Raising a lower bound a few Pauli strings at a time: three empty orbitals and one lone pair of BeF⁻ at 2.90 Å

BeF⁻, with its nuclei 2.90 Å apart along z. We keep 2 electrons in 4 localized RHF/cc-pVDZ orbitals, and freeze the other 12. Filled in the mean field: 1 = s(Be). Empty: 2 = px(Be), 3 = py(Be), 4 = pz(Be).

With 1 up and 1 down electron there are 16 determinants, which fit in 4 qubits. Qubits 1 and 2 say which orbital holds the up electron, as 00, 10, 01 or 11 for orbitals 1 to 4, and qubits 3 and 4 say which holds the down electron. In Pauli strings, with rounded coefficients in millihartree and without its constant or any very small terms, H is defined as the average of this sum and its image under the exchange of qubits 1 ↔ 3 and 2 ↔ 4:
−100 Z1 − 100 Z2 + 23 X1X2 − 23 Y1Y2 − 45 Z1Z2 + 23 X1X3 + 9 Z1Z3 + 11 X1X4 − 2 Z1Z4 + 23 X2X4 + 9 Z2Z4 − 10 X1X2Z3 + 25 X1Z2X3 − 10 X1X2Z4 + 10 Y1Y2Z3 + 10 Y1Y2Z4 − 6 Z1Z2Z3 + 25 Z1X2X4 − 6 Z1Z2Z4 + 20 X1X2X3X4 − 20 Y1Y2X3X4 − 2 X1X2Z3Z4 + 23 X1Z2X3Z4 − 11 X1Z2Z3X4 + 20 Y1Y2Y3Y4 + 2 Y1Y2Z3Z4 + 23 Z1X2Z3X4 + 6 Z1Z2Z3Z4

E₀ is the lowest eigenvalue of this H. Its energy is linear in the moments, the expectation values of Pauli strings. As H is real, we can take the state to be real, so that strings with an odd number of Y's have moment zero. We also average the state over the exchange, so that a string and its image have the same moment. Minimizing ⟨H⟩ over all values of the moments that meet a chosen set of necessary conditions is a semidefinite program, and gives a lower bound (the moment or sum-of-squares hierarchy, or bootstrap).

The conditions that we impose are:
- Box bounds: every moment is within ±1.
- The square O†O has ⟨O†O⟩ ≥ 0 for every real combination O of the operators in a chosen basis, so that their moment matrix ⟨A†B⟩ is positive semidefinite. The basis can hold 1 and any string on one or two qubits, times i if it has an odd number of Y's. Products follow from X² = Y² = Z² = 1, XY = iZ, YZ = iX and ZX = iY. A moment enters the program when it first appears in H or in a condition, so a larger basis can bring new unknowns. So we test a candidate on the known part of its matrix, leaving out the operators whose products with it are new moments.

This H is small enough to diagonalize, so we do that first. To make a trial state, we take the main kets of the exact lowest state, and optimize and round their amplitudes. This trial state, which we don't normalize, gives an upper bound. Its kets give the qubits in order, with Z = 1 on 0 and Z = −1 on 1.
ψ = 10|0000⟩ − 2|1010⟩ − 2|0101⟩ − |1111⟩
Its energy is U ≈ −268.761, and its correlation energy, counted from its first ket, is 34. By the gap we mean U minus the lower bound, and by a gain or loss a rise or fall of the lower bound. We also use E₀ to judge our progress and decide when to stop.

We start with these operators in the basis:
Basis: 1, X1, Z1, X2, Z2, X3, Z3, X4, Z4
The bound is then −539.0.

At each step we look for single operators or small groups that would rule out the current minimizer, and shortlist them, mainly by cheap estimates that use ψ. We try each candidate by solving again, and keep the one that raises the bound most per operator. Those that we show or work through are picked afterwards: the winner, and a sample that favours large gains and violations. Choices are made before rounding, and ties or very near ties are broken arbitrarily. Gains, losses and computed bounds follow from the rounded gaps, so a very small gain or loss shows as zero. Moments, matrix entries, weights and other diagnostics are each rounded from unrounded values, so they can disagree in the last digits, or show as zero when small. Numbers are computed in floating point unless they are called proved. Proved bounds are rounded outwards, and the windows between them come from the printed numbers, as do percentages. By the minimizer we mean the optimal moments, taken near their analytic centre if they aren't unique.

In tables, O combines the new operators, and perhaps some already in the basis, so that its square has a negative average at the minimizer.

Step 1. The gap is 270.2. We try 50 candidates, and show 8.
The off-diagonal moments that lower the minimizer's energy most, relative to ψ, are ⟨X1X2⟩ = −1 (0.00 in ψ; coefficient 23 in ⟨H⟩, counting every term with this moment), ⟨Y1Y2⟩ = 1 (0.00 in ψ; coefficient −23 in ⟨H⟩), ⟨X1X2X3X4⟩ = −1 (−0.11 in ψ; coefficient 20 in ⟨H⟩) and ⟨Y1Y2Y3Y4⟩ = −1 (−0.11 in ψ; coefficient 20 in ⟨H⟩).
add | O | ⟨O†O⟩ | in ψ | gain
iY4 | X4 − 0.7 X1 + 0.7 iY4 | −0.82 | 0.71 | 31.0
X1X2 | Z3 − X1X2 − 1 | −3.0 | 1.2 | 29.3
Y1Y2 | Z3 + Y1Y2 − 1 | −3.0 | 1.2 | 41.6
Z1X3 | X3 + X4 − Z1X3 | −3.0 | 1.2 | 37.9
X2Z4 | X1 + X2 − X2Z4 | −3.0 | 1.2 | 37.9
Z2X4 | X3 + X4 − Z2X4 | −3.0 | 1.2 | 37.9
X3X4 | Z1 − X3X4 − 1 | −3.0 | 1.2 | 29.3
Y3Y4 | Z1 + Y3Y4 − 1 | −3.0 | 1.2 | 41.6
We keep Y1Y2.

The dual solution is a certificate: it writes ⟨H⟩ as the bound plus nonnegative terms, such as weighted squares. A term's slack is its value in ψ, so the slacks add up to the gap and show where the bound, or ψ, falls short. In a tight certificate, an operator's square can therefore have a large weight only if the operator nearly annihilates ψ. A certificate's split into squares isn't unique, so squares that we quote in different places can come from different splits.

Step 2. The gap is 228.6. We try 51 candidates, and show 8.
Terms with most slack, taking at most one from each block: 20(1 + ⟨X1X2X3X4⟩) has 18; 20(1 + ⟨Y1Y2Y3Y4⟩) has 18; 23(1 + ⟨X1Z2X3Z4⟩) has 15.
(a) The minimizer has ⟨X1X2⟩ = −1 (0.00 in ψ; coefficient 23 in ⟨H⟩), ⟨X1X2Z3⟩ = 1 (0.00 in ψ; coefficient −10 in ⟨H⟩) and ⟨Z1⟩ = 0.99. For O = Z1 − X3X4 − 1,
⟨O†O⟩ = 3 − 2⟨X1X2Z3⟩ − 2⟨Z1⟩ + 2⟨X1X2⟩ = 3.00 − 2.00 − 1.98 − 2.00 = −2.98, against 1.2 in ψ.
Adding X3X4 would bring in the new moments ⟨X1X2X3⟩ and ⟨X1X2X4⟩, and constrain ⟨Y1Y2X3X4⟩, ⟨X1X2Z3⟩, ⟨X1X2Z4⟩ and ⟨X1X2⟩, whose box-bound terms have slack 15 + 10 + 10 + 4 = 39. It gains 29.0.
(b) The minimizer has ⟨X1Z2X3⟩ = −1 (−0.40 in ψ; coefficient 25 in ⟨H⟩) and ⟨Z1Z2⟩ = 1. For O = Z2 − 0.7 Z1 + 0.7 X1X3,
⟨O†O⟩ = 1.98 − 1.4⟨Z1Z2⟩ + 1.4⟨X1Z2X3⟩ = 1.98 − 1.40 − 1.40 = −0.82, against 0.22 in ψ.
Adding X1X3 would bring in the new moment ⟨X1X2X3⟩, and constrain ⟨X1Z2X3⟩ and ⟨X1X3⟩, whose box-bound terms have slack 15 + 6 = 21. It gains 40.5.
Gains from other candidates: X1X2 → 27.1; iY1Z2 → 27.4; iX1Y3 → 20.5; iX2Y3 → 11.2; X2X4 → 40.5; X2Z4 → 35.4.
We keep X1X3.

Step 3. The gap is 188.1. We try 50 candidates, and show 6.
Off the diagonal, the energy is lowered most by ⟨X1X2⟩ = −0.91 (0.00 in ψ; coefficient 23 in ⟨H⟩), ⟨X1X2X3X4⟩ = −1 (−0.11 in ψ; coefficient 20 in ⟨H⟩) and ⟨Y1Y2Y3Y4⟩ = −1 (−0.11 in ψ; coefficient 20 in ⟨H⟩).
The minimizer has ⟨X1X2Z4⟩ = 1 (0.00 in ψ; coefficient −10 in ⟨H⟩), ⟨X1X2⟩ = −0.91 (0.00 in ψ; coefficient 23 in ⟨H⟩) and ⟨Z2⟩ = 0.99. For O = Z4 − X1X2 − 1,
⟨O†O⟩ = 3 − 2⟨X1X2Z4⟩ − 2⟨Z2⟩ + 2⟨X1X2⟩ = 3.00 − 2.00 − 1.98 − 1.82 = −2.80, against 1.2 in ψ.
Adding X1X2 would bring in the new moment ⟨X1X2X4⟩, and constrain ⟨X1X2Z3⟩ and ⟨X1X2Z4⟩, whose box-bound terms have slack 10 + 10 = 20. It gains 27.9.
Other candidates:
add | O | ⟨O†O⟩ | in ψ | gain
X1Z4 | X1 + X2 − X1Z4 | −2.8 | 1.2 | 18.6
iZ2Y3 | X3 + 0.7 X4 + 0.7 iZ2Y3 | −0.60 | 0.79 | 5.1
X2Z4 | X1 + X2 − X2Z4 | −2.8 | 1.2 | 29.2
X3X4 | Z2 − X3X4 − 1 | −2.8 | 1.2 | 29.7
Z3X4 | X4 + 0.7 X3 − 0.7 Z3X4 | −0.62 | 0.71 | 7.4
We keep X3X4.

Step 4. The gap is 158.4. We try 49 candidates, and show 9.
Terms with most slack: the square of Y1Y2 − 0.93 X3X4 + 0.81 Z2 − 1.98 + … with weight 10 has 19; 20(1 + ⟨X1X2X3X4⟩) has 18; 20(1 + ⟨Y1Y2Y3Y4⟩) has 18.
The minimizer has ⟨X2X4⟩ = −1.00 (−0.33 in ψ; coefficient 23 in ⟨H⟩) and ⟨Z1Z4⟩ = 0.89. For O = X4 + 0.7 X2 + 0.7 iZ1Y4,
⟨O†O⟩ = 1.98 + 1.4⟨X2X4⟩ − 1.4⟨Z1Z4⟩ = 1.98 − 1.40 − 1.25 = −0.67, against 0.32 in ψ.
Adding iZ1Y4 would bring in 4 new moments. It gains 10.5.
Other candidates:
add | O | ⟨O†O⟩ | in ψ | gain
iX1Y2 | Y1Y2 − 0.7 iX1Y2 − 0.7 X3X4 | −0.69 | 0.35 | 15.2
iZ1Y2 | X2 + 0.7 X4 + 0.7 iZ1Y2 | −0.73 | 0.32 | 13.2
Z1Z2, Z3Z4 | Z1 − Z1Z2 − Z3Z4 | −3.0 | 1.4 | 16.6
iY1X3 | X1X3 + X3X4 − 0.9 Y1Y2 + 0.9 iY1X3 | −0.17 | 1.5 | 0.6
Z1Z4, Z2Z3 | Z1 − Z1Z4 − Z2Z3 | −3.0 | 1.4 | 15.0
Z1Z4, Z2Z3, X2X4 | Z1 − 0.9 Z1Z4 − 0.9 Z2Z3 + 0.5 X2X4 | −3.3 | 0.82 | 70.3
Z2X3 | X2 + X4 − Z2X3 + 0.9 X3 | −0.59 | 1.5 | 2.6
X2X4 | X2X4 + 0.8 X1X3 + 0.8 | −1.3 | 1.2 | 35.6
We keep X2X4.

Step 5. The gap is 122.8. We try 32 candidates, and show 10.
Off the diagonal, the energy is lowered most by ⟨Y1Y2Y3Y4⟩ = −1 (−0.11 in ψ; coefficient 20 in ⟨H⟩), ⟨X1Z2X3Z4⟩ = −1 (−0.33 in ψ; coefficient 23 in ⟨H⟩) and ⟨Z1X2Z3X4⟩ = −1 (−0.33 in ψ; coefficient 23 in ⟨H⟩).
The minimizer has ⟨Y1Y2X3X4⟩ = 0.969 (0.26 in ψ; coefficient −20 in ⟨H⟩), ⟨X1X3⟩ = −0.28 and ⟨X1X2Z3⟩ = 0.24. For O = X3X4 − 0.9 Y1Y2 + 0.3 X1X4 − 0.2 Z1,
⟨O†O⟩ = 1.94 − 1.8⟨Y1Y2X3X4⟩ + 0.6⟨X1X3⟩ − 0.4⟨X1X2Z3⟩ = 1.940 − 1.744 − 0.168 − 0.096 = −0.068, against 1.3 in ψ.
Adding X1X4 would bring in the new moments ⟨X1Z2X4⟩ and ⟨Z1X2X3⟩. It gains 1.7.
Other candidates:
add | O | ⟨O†O⟩ | in ψ | gain
Z1Z2 | X3X4 − 0.8 Z1Z2 − 0.7 Y1Y2 | −1.0 | 1.8 | 21.5
Z1Z2, Z3Z4 | Z1 − Z1Z2 − Z3Z4 | −2.9 | 1.4 | 36.6
iX1Y3 | X1X3 + 0.8 iX1Y3 + 0.7 X2X4 | −0.56 | 0.52 | 22.3
iY1X3 | X1X3 + 0.8 iY1X3 + 0.7 X2X4 | −0.56 | 0.52 | 23.5
Z1Z3, Z2Z4 | Z1 − Z1Z3 − Z2Z4 | −2.9 | 1.4 | 31.1
Z1Z4, Z2Z3 | Z1 − Z1Z4 − Z2Z3 | −2.9 | 1.4 | 34.7
X2X3 | X3X4 − 0.9 Y1Y2 + 0.3 X2X3 − 0.2 Z2 | −0.067 | 1.3 | 1.7
Z2Z3 | Z1 − 0.8 Z2Z3 + 0.8 X2X4 + 0.5 X1X3 | −0.58 | 0.34 | 22.7
iX2Y4 | X2X4 + 0.8 iX2Y4 + 0.7 X1X3 | −0.56 | 0.52 | 22.3
We keep iY1X3. To see why iY1X3 and X1X3 go together, note that iY1X3|0000⟩ = −X1X3|0000⟩. So this ket of ψ is annihilated by iY1X3 + X1X3. Its square averages to 0.18 in ψ, against 1.0 for iY1X3 alone. The new certificate has iY1X3 in the square of iY1X3 + 0.96 X1X3 + 0.56 Z4 − 0.45 Z2 + …, with weight 56.

Step 6. The gap is 99.3. We try 29 candidates, and show 9.
(a) The minimizer has ⟨Z1Z2Z3Z4⟩ = −1 (1.00 in ψ), ⟨Z2⟩ = 0.94 and ⟨Z1Z2Z3⟩ = 1. For O = Z2 − Z1Z3 − Z2Z4,
⟨O†O⟩ = 3 − 2⟨Z1Z2Z3⟩ − 2⟨Z2⟩ + 2⟨Z1Z2Z3Z4⟩ = 3.00 − 2.00 − 1.88 − 2.00 = −2.88, against 1.4 in ψ.
Adding Z1Z3 and Z2Z4 would bring in the new moments ⟨Y2Y4⟩, ⟨X1Z2Z4⟩ and ⟨Z1X2Z3⟩, and constrain ⟨X1Z2X3Z4⟩, ⟨Z1X2Z3X4⟩, ⟨Z1Z2Z3Z4⟩, ⟨Z1Z2Z3⟩ and ⟨Z1Z2Z4⟩, whose box-bound terms have slack 15 + 15 + 12 + 1 + 1 = 44. They gain 41.0, and separately they gain 14.1 and 18.3.
(b) For O = Z1 − Z1Z4 − Z2Z3,
⟨O†O⟩ = 3 − 2⟨Z2⟩ − 2⟨Z1Z2Z3⟩ + 2⟨Z1Z2Z3Z4⟩ = 3.00 − 1.88 − 2.00 − 2.00 = −2.88, against 1.4 in ψ.
Adding Z1Z4 and Z2Z3 would bring in the new moments ⟨X1Z2Z3⟩, ⟨Y1Z2Y3⟩ and ⟨Z1X2Z4⟩, and constrain ⟨Z1Z2Z3Z4⟩, ⟨Z1Z2Z3⟩ and ⟨Z1Z2Z4⟩, whose box-bound terms have slack 12 + 1 + 1 = 14. They gain 16.6, and separately they gain 4.6 and 4.5.
Gains from other candidates: iX1Y2 → 13.7; Z1Z2 → 2.8; Z1Z2, iY3X4 and Y3Y4 → 37.5; Z1Z2 and Z3Z4 → 17.1; Z2Z4 → 18.3; iY3X4 and Y3Y4 → 29.7; Z3Z4 → 2.7.
We keep Z1Z3 and Z2Z4. Note that Z1Z3|0000⟩ = Z3|0000⟩. So this ket of ψ is annihilated by Z1Z3 − Z3. Its square averages to 0.18 in ψ, against 1.0 for Z1Z3 alone. The new certificate has Z1Z3 in the square of Z1Z3 + 0.47 X2X4 − 0.41 Z3 − 0.36 Z1 + …, with weight 24, and its cross terms with Z1Z3 supply all of the coefficient 23 of ⟨Z1X2Z3X4⟩ in ⟨H⟩.

Step 7. The gap is 58.3. We try 25 candidates, and show 13.
(a) The minimizer has ⟨Y1Y2X3X4⟩ = 1.00 (0.26 in ψ; coefficient −20 in ⟨H⟩) and ⟨Z2⟩ = 0.97. For O = iY2X4 − 0.7 iY1X3 + 0.7 X2X4,
⟨O†O⟩ = 1.98 − 1.4⟨Y1Y2X3X4⟩ − 1.4⟨Z2⟩ = 1.98 − 1.40 − 1.36 = −0.78, against 0.35 in ψ.
Adding iY2X4 gains 13.7.
(b) The minimizer has ⟨Y1Y2Z3Z4⟩ = −1 (0.00 in ψ; coefficient 2 in ⟨H⟩) and ⟨Y1Y2⟩ = 0.00. For O = Y1Y2 − 0.7 X3X4 + 0.7 Z3Z4,
⟨O†O⟩ = 1.98 − 1.4⟨Y1Y2X3X4⟩ + 1.4⟨Y1Y2Z3Z4⟩ + 0.98⟨Y1Y2⟩ = 1.98 − 1.40 − 1.40 + 0.00 = −0.82, against 1.6 in ψ.
Adding Z3Z4 would bring in the new moments ⟨Z1Z2X3⟩, ⟨Y1Z2Y3⟩ and ⟨Z1Z2X4⟩, and constrain ⟨Y1Y2Z3Z4⟩, whose box-bound term has slack 2. It gains 8.6.
Gains from other candidates: X1X2 → 2.9; iY1X2 → 13.2; Z1Z2 → 8.7; Z1Z2, iY3X4 and Y3Y4 → 35.8; Y1Y3 and Y2Y4 → 22.8; X1X4 → 0.9; Z1Z4 and X2X3 → 18.7; iX2Y4 → 7.4; Y2Y4 → 0.2; iX3Y4 → 13.1; Y3Y4 → 1.9.
We keep iY2X4. Note that iY2X4|0000⟩ = −X2X4|0000⟩. So this ket of ψ is annihilated by iY2X4 + X2X4. Its square averages to 0.18 in ψ, against 1.0 for iY2X4 alone. The new certificate has iY2X4 in the square of iY2X4 + 0.92 X2X4 + 0.54 Z2 − 0.23 iY1X3 + …, with weight 28, and its cross terms with iY2X4 supply −13 of the coefficient −20 of ⟨Y1Y2X3X4⟩ in ⟨H⟩.

Step 8. The gap is 44.6. We try 28 candidates, and show 10.
Terms with most slack: 20(1 + ⟨Y1Y2Y3Y4⟩) has 18; 11(1 − ⟨X1Z2Z3X4⟩) has 11.
Off the diagonal, the energy is lowered most by ⟨Y1Y2Y3Y4⟩ = −1 (−0.11 in ψ; coefficient 20 in ⟨H⟩), ⟨X1Z2Z3X4⟩ = 1 (0.00 in ψ; coefficient −11 in ⟨H⟩), ⟨Y1Y2Z3⟩ = −0.24 (0.00 in ψ; coefficient 10 in ⟨H⟩) and ⟨Y1Y2Z4⟩ = −0.24 (0.00 in ψ; coefficient 10 in ⟨H⟩).
add | O | ⟨O†O⟩ | in ψ | gain
iX1Y2 | iX1Y2 − 0.9 Y1Y2 − 0.8 Z1Z3 − 0.8 Z2Z4 + 1.4 | −0.61 | 0.22 | 6.0
Z1Z2 | Z1Z2 − 0.8 X3X4 − 0.7 | −0.72 | 0.94 | 2.2
Y1Y3, Y2Y4 | Y1Y3 + 0.8 Y2Y4 − 0.7 iY1X3 | −0.69 | 0.68 | 15.8
iZ1Y3, iZ2Y4 | iZ1Y3 + 0.7 X3 + 0.7 iZ2Y4 | −0.75 | 0.58 | 2.0
iX1Y4 | X2X4 + iY2X4 + 0.5 Z2 + 0.4 X1X3 + 0.2 iX1Y4 | −0.037 | 0.054 | 0.8
Y2Y3 | X1X3 + iY1X3 − 0.3 iY2X4 + 0.3 Z2Z4 + 0.2 Y2Y3 | −0.027 | 0.051 | 1.2
iX3Y4 | iX3Y4 + 0.9 X3X4 − 0.8 Z1Z3 − 0.8 Z2Z4 + 1.4 | −0.63 | 0.22 | 5.5
iX3Y4, Y3Y4 | Y3Y4 + 0.8 Y1Y2 − 0.7 iX3Y4 | −0.69 | 0.68 | 21.0
Y3Y4 | Y3Y4 + 0.7 Y1Y2 + 0.5 X3X4 | −0.25 | 0.91 | 6.0
Z3Z4 | Z3Z4 + 0.8 Y1Y2 − 0.7 | −0.71 | 0.94 | 1.8
We keep iX3Y4 and Y3Y4. Note that iX3Y4|0000⟩ = Y3Y4|0000⟩. So this ket of ψ is annihilated by iX3Y4 − Y3Y4. Its square averages to 0.18 in ψ, against 1.0 for iX3Y4 alone. The new certificate has iX3Y4 in the square of iX3Y4 − 0.62 Y3Y4 + 0.54 X3X4 + 0.49 + …, with weight 38.

Step 9. The gap is 23.61. We try 25 candidates, and show 7.
Terms with most slack: 11(1 − ⟨X1Z2Z3X4⟩) has 11; the square of iX3Y4 − 0.62 Y3Y4 + 0.55 X3X4 + 0.5 + … with weight 37 has 7.
Off the diagonal, the energy is lowered most by ⟨X1Z2Z3X4⟩ = 1 (0.00 in ψ; coefficient −11 in ⟨H⟩), ⟨Y1Y2Y3Y4⟩ = −0.40 (−0.11 in ψ; coefficient 20 in ⟨H⟩), ⟨X1X2Z3Z4⟩ = 1 (0.00 in ψ; coefficient −2 in ⟨H⟩) and ⟨Y1Y2Z3Z4⟩ = −1 (0.00 in ψ; coefficient 2 in ⟨H⟩).
add | O | ⟨O†O⟩ | in ψ | gain
Z1Z2 | Z1Z2 − 0.9 iX3Y4 − 0.8 X3X4 + 0.8 Y3Y4 | −1.6 | 1.6 | 4.46
X1X4 | iX3Y4 − Y3Y4 − 0.4 Y1Y2 − 0.4 X1X4 | −0.11 | 0.092 | 3.93
X1X4, Z2Z3 | Z2Z3 − 0.8 X1X4 − 0.7 Z2 | −0.71 | 0.86 | 16.25
Z1Z4, X2X3 | Z1Z4 − 0.8 X2X3 − 0.7 Z4 | −0.71 | 0.86 | 14.01
Z1Z4, X2X3, iY2X3 | Z1Z4 − X2X3 − 0.6 Z4 − 0.6 iY2X3 | −1.4 | 0.54 | 16.36
iX2Y3 | X1X3 + 0.96 iY1X3 + 0.4 Z2Z4 − 0.3 iY2X4 + 0.1 iX2Y3 | −0.0072 | 0.026 | 0.14
Z3Z4 | Z3Z4 + 0.8 Y1Y2 − 0.7 Z1 | −0.68 | 0.86 | 2.37
We keep X1X4 and Z2Z3.

Step 10. The gap is 7.36. We try 23 candidates, and show 9.
(a) The minimizer has ⟨X1X2Z3Z4⟩ = 1 (0.00 in ψ; coefficient −2 in ⟨H⟩), ⟨Y1Y2Z3Z4⟩ = −1 (0.00 in ψ; coefficient 2 in ⟨H⟩), ⟨Z1⟩ = 0.87, ⟨Z2⟩ = 0.88 and ⟨Z1Z2⟩ = 0.82. For O = Z1Z2 − 0.9 iX3Y4 − 0.8 X3X4 + 0.7 Y3Y4,
⟨O†O⟩ = 2.94 − 1.6⟨X1X2Z3Z4⟩ + 1.4⟨Y1Y2Z3Z4⟩ − 1.44⟨Z2⟩ − 1.26⟨Z1⟩ + 1.12⟨Z1Z2⟩ = 2.94 − 1.60 − 1.40 − 1.27 − 1.10 + 0.92 = −1.51, against 1.4 in ψ.
Adding Z1Z2 would bring in the new moments ⟨Z1Z2X3⟩ and ⟨Z1Z2X4⟩, and constrain ⟨X1X2Z3Z4⟩ and ⟨Y1Y2Z3Z4⟩, whose box-bound terms have slack 2.0 + 2.0 = 4.0. It gains 4.27.
(b) The minimizer has ⟨Z2Z4⟩ = 0.91. For O = Z3Z4 + 0.7 Y1Y2 − 0.7 Z2Z3,
⟨O†O⟩ = 1.98 + 1.4⟨Y1Y2Z3Z4⟩ − 1.4⟨Z2Z4⟩ = 1.98 − 1.40 − 1.27 = −0.69, against 0.58 in ψ.
Adding Z3Z4 would bring in the new moments ⟨Z1Z2X3⟩, ⟨Z1Y2Y4⟩ and ⟨Z1Z2X4⟩, and constrain ⟨Y1Y2Z3Z4⟩, whose box-bound term has slack 2.0. It gains 2.52.
Gains from other candidates: Y1Y3 → 0.47; iZ1Y3 and iZ2Y4 → 1.61; iX1Y4 → 0.59; iY1X4 → 1.21; Z1Z4 → 1.59; X2X3 → 0.71; iY3X4 → 1.29.
We keep Z1Z2. Note that Z1Z2|0000⟩ = Z4|0000⟩. So this ket of ψ is annihilated by Z1Z2 − Z4. Its square averages to 0.18 in ψ, against 1.0 for Z1Z2 alone. The new certificate has Z1Z2 in the square of Z2Z3 − 0.64 X1X3 + 0.6 Z1Z2 − 0.41 Z4 + …, with weight 15.

If a square averages to −v at the minimizer, forcing it up to zero should raise the bound by about kv²/2, where k is its stiffness. A new operator often gains more than that, since it allows other squares too. One extra solve gives the stiffness of every square: 1/k = gᵀ(∇²Φ)⁻¹g, where g is the gradient of that average with respect to the independent moments, and Φ = −μ Σ log det is the interior-point solver's barrier, summed over the blocks and scalar inequalities, at the central path's point with μ = gap/200. These estimates can be a poor guide, so we leave them out at steps where box bounds account for much of the gap, and out of a step's table, or its set of worked examples, if that has an estimate far above the gap.

Step 11. The gap is 3.09. We try 22 candidates, and show 9.
Off the diagonal, the energy is lowered most by ⟨Y1Y2Y3Y4⟩ = −0.25 (−0.11 in ψ; coefficient 20 in ⟨H⟩), ⟨X1X2Z3⟩ = 0.14 (0.00 in ψ; coefficient −10 in ⟨H⟩) and ⟨X1Z2X3Z4⟩ = −0.38 (−0.33 in ψ; coefficient 23 in ⟨H⟩).
add | lowest eigenvector of the enlarged matrix | eigenvalue −v | eigenvector's square in ψ | k | kv²/2 | gain
X1X2, iX1Y2 | 0.5 iX1Y2 − 0.5 Z2Z3 + 0.5 X1X2 + 0.2 X1X4 + … | −0.054 | 0.0062 | 860 | 1.3 | 1.83
iY1X2 | 0.5 iY1X2 − 0.4 Y1Y2 − 0.3 Z1Z3 − 0.3 X1X4 + … | −0.070 | 0.023 | 500 | 1.2 | 1.53
Y1Y3 | 0.6 Y1Y3 − 0.4 iX3Y4 + 0.4 Y3Y4 − 0.3 Z4 + … | −0.029 | 0.011 | 1500 | 0.63 | 0.65
iY1X4 | 0.5 iY1X4 + 0.5 X1X3 + 0.4 X1X4 + 0.4 iY1X3 + … | −0.087 | 0.013 | 360 | 1.4 | 1.51
Y1Y4 | 0.4 Y1Y4 + 0.3 iX3Y4 + 0.3 iY1X3 + 0.3 X2X4 + … | −0.043 | 0.021 | 1400 | 1.3 | 1.26
Z1Z4 | 0.5 Z1Z4 + 0.4 Z2Z3 − 0.3 X2X4 − 0.3 iX3Y4 + … | −0.064 | 0.0054 | 680 | 1.4 | 1.55
X2X3 | 0.6 X3X4 − 0.5 Z1 + 0.3 iX3Y4 + 0.2 X2X3 + … | −0.036 | 0.013 | 1000 | 0.65 | 0.93
iY2X3 | 0.6 Z1 − 0.5 X3X4 − 0.4 iX3Y4 + 0.2 iY2X3 + … | −0.020 | 0.0058 | 2800 | 0.56 | 0.37
iX2Y4 | 0.7 X2X4 + 0.4 iX2Y4 + 0.3 iY2X4 + 0.2 X1X3 + … | −0.017 | 0.0061 | 2900 | 0.42 | 0.55
We keep Z1Z4.

Step 12. The gap is 1.536. We try 22 candidates, and show 9.
add | eigenvector | −v | in ψ | k | kv²/2 | gain
X1X2 | 0.6 iX3Y4 − 0.4 Y3Y4 − 0.4 Y1Y2 − 0.3 X1X2 + … | −0.037 | 0.015 | 740 | 0.51 | 0.830
X1X2, X2X3 | 0.5 X1X2 + 0.4 Y3Y4 + 0.4 Y1Y2 + 0.4 X1X4 + … | −0.071 | 0.0049 | 310 | 0.78 | 0.985
iY1X2 | 0.5 iY1X2 − 0.5 Y1Y2 − 0.3 Y3Y4 − 0.3 X1X4 + … | −0.047 | 0.021 | 630 | 0.70 | 0.800
iX1Y3 | 0.5 Z2Z4 + 0.4 Z1Z2 + 0.4 iX1Y3 − 0.4 Z1 + … | −0.0047 | 0.010 | 3100 | 0.034 | 0.062
Y1Y3, Y2Y4 | 0.6 Y2Y4 + 0.5 Y1Y3 − 0.4 iY2X4 − 0.3 iY1X3 + … | −0.10 | 0.002 | 170 | 0.85 | 0.908
iX1Y4 | 0.5 iX1Y4 + 0.4 iX3Y4 − 0.4 Y3Y4 + 0.3 X1X4 + … | −0.060 | 0.0056 | 320 | 0.58 | 0.985
Y1Y4 | 0.5 Y3Y4 − 0.5 Y1Y4 − 0.4 iX3Y4 + 0.3 Y1Y2 + … | −0.050 | 0.015 | 320 | 0.40 | 0.840
Y2Y3 | 0.5 iX3Y4 − 0.5 Z2Z3 + 0.5 X3X4 − 0.2 Y2Y3 + … | −0.019 | 0.012 | 740 | 0.13 | 0.307
Y2Y4 | 0.6 iX3Y4 − 0.4 Y3Y4 + 0.4 Y2Y4 − 0.2 iY2X4 + … | −0.0036 | 0.0070 | 750 | 0.005 | 0.010
We keep iX1Y4. The new certificate has iX1Y4 in the square of iX1Y4 − 0.85 Y3Y4 + 0.68 iX3Y4 + 0.57 X1X4 + …, with weight 18.

With 15 operators added, the bound is −269.312 and the gap is 0.551. We stop here, because little is left to gain in this way.

Putting every allowed operator into the basis would leave a gap of 0.551.

To see which of the first 11 choices still matter, we take each out of the final basis in turn:
operators | gain when added | loss if removed now
Y1Y2 | 41.6 | 17.97
X1X3 | 40.5 | 34.3
X3X4 | 29.7 | 1.929
X2X4 | 35.6 | 35.1
iY1X3 | 23.5 | 2.257
Z1Z3, Z2Z4 | 41.0 | 34.9
iY2X4 | 13.7 | 4.94
iX3Y4, Y3Y4 | 21.0 | 21.38
X1X4, Z2Z3 | 16.25 | 11.23
Z1Z2 | 4.27 | 3.91
Z1Z4 | 1.55 | 1.939

A cheaper search takes the candidate with the highest score per operator at each step, without trying the others. Let −v be the lowest eigenvalue that the candidate's block would have at the minimizer, and s the average in ψ of that eigenvector's square. From the same start, each score picks up to 13 operators, and stops sooner if it finds no candidate that fits. These are its picks, and the gap after each:
By the violation v: X1X2 → 240.9; Y3Y4 → 199.6; Z1Z2 and Z3Z4 → 184.1; X1X3 → 141.8; X2X4 → 86.2; Z1Z3 → 68.1; Z2Z4 → 56.1; iX1Y2 → 47.6; Y1Y2 → 31.6; Z1Z4 and X2X3 → 9.01; iY1X3 → 5.70.
By the relative violation v/(v + s): X1X3 → 229.8; iX2Y4 → 218.0; iY2X4 → 217.7; Z1Z2 → 196.7; Z3Z4 → 184.7; X2X4 → 165.2; iX1Y3 → 148.5; Z1Z3 → 132.2; Z2Z4 → 115.5; X1X2 → 60.6; Z1Z4 → 57.4; iY1X3 → 57.3; Z2Z3 → 57.1.
By their product v²/(v + s): Z1X3 and Z1X4 → 228.4; iZ3Y4 → 181.0; Z2X3 and Z2X4 → 126.7; X2Z4 → 110.6; Z1Z4 and Z2Z3 → 99.0; X1X3 → 92.2; X2Z3 → 76.7; iZ1Y3 and iZ2Y4 → 73.6; Z2Z4 → 60.8.
The search above left 3.09 after 13 operators.

The sum-of-squares certificate for the conditions that we chose, rounded to rational numbers and verified in exact arithmetic, proves E₀ ≥ −269.313. These are some of its main squares:
weight | operator | slack
40 | X2X4 + 0.65 iY2X4 − 0.45 Z1Z4 − 0.3 Z1Z2 + … | 0.19
37 | iX3Y4 − 0.91 Y3Y4 + 0.3 iX1Y4 − 0.25 Y1Y2 + … | 0.17
21 | X1X3 + 0.79 iY1X3 + 0.52 Z2Z4 − 0.51 Z1Z4 + … | 0.12
11 | iX1Y4 + 0.79 X1X4 − 0.47 Z2Z3 − 0.39 X3X4 + … | 0.06
3.6 | Z2Z3 − 0.36 Z2 − 0.34 Z1Z3 − 0.31 Z3 + … | 0.003
1.1 | Z1Z2 + 0.43 Z2Z4 − 0.41 Z1 − 0.79 + … | 0.001

With the trial state, we have proved −269.313 ≤ E₀ ≤ −268.761, a window of 0.552, or 1.6% of ψ's correlation energy. Our earlier diagonalization gave E₀ ≈ −269.312, so the lower bound is off by 0.001 and the upper by 0.551.